Ground state of 3 logarithmic charges on the half-line x > −3 beside 2 fixed charges

3 classical unit charges move on the half-line x > −3, with the pair energy −ln|x − x′|. Each also has the energy U(x) = (1/2)x − (3/2) ln|x + 3| − 2 ln|x|, from a uniform field, a charge 3/2 fixed at −3 and a charge 2 fixed at 0. Find the lowest energy E₀, and how many charges lie on each side of 0.

Bounds, including the cost of any other n, are rounded outwards (lower ones down, upper ones up). Gaps come from the printed bounds.

With the order fixed, and the number n of charges left of 0, every term is convex, so the energy lies above its tangent plane and a stationary point is that sector's minimum. Following Stieltjes, let y = Π(x − x_i). The force on x_i from the other mobile charges is y″/(2y′), and must equal U′ = 1/2 − (3/2)/(x + 3) − 2/x. So (x² + 3x)y″ + (−x² + 4x + 12)y′ vanishes at all 3 zeros of y, and is a multiple of y. The leading power fixes the factor as −3x + λ, with λ still free.

Moving −3xy to the left leaves a tridiagonal eigenvalue problem for λ:
1 ↦ 3x
x ↦ 2x² + 4x + 12
x² ↦ x³ + 10x² + 30x
x³ ↦ 18x³ + 54x²
The leading minors of λ minus this matrix, by the three-term recursion, are
λ
λ² − 4λ − 36
λ³ − 14λ² − 56λ + 360
λ⁴ − 32λ³ + 142λ² + 1584λ − 4536

The last has 4 real roots. Each gives a y with a different n, as isolating its zeros in interval arithmetic shows, so every sector is covered. Σx and E use the unrounded zeros.
λ | Σx | zeros | n | E, at least
−6.157 | 24.157 | 3.299, 7.359, 13.499 | 0 | −15.5166
2.585 | 15.415 | −2.094, 5.62, 11.889 | 1 | −15.825027
12.185 | 5.815 | −2.39, −1.427, 9.632 | 2 | −12.6711
23.387 | −5.387 | −2.552, −1.851, −0.983 | 3 | −5.7739
Each sector attains its E, so −15.825027 ≤ E₀ ≤ −15.825026, with n = 1. Any other n costs at least 0.30 more. For n = 1, y ≈ x³ − 15.41x² + 30.15x + 139.9.

Cluster bounds, for comparison. Averaging over all subsets of m charges, E is 6/(m(m − 1)) times the mean energy of a subset in the weaker field tU, with t = (m − 1)/2. The same equation gives a subset's minimum. The last column is the gap per pair, relative to the unit coupling.
m | t | best positions | minimum | factor | lower bound | gap
2 | 1/2 | 3.851, 12.245 | −5.44345 | 3 | −16.331 | 17%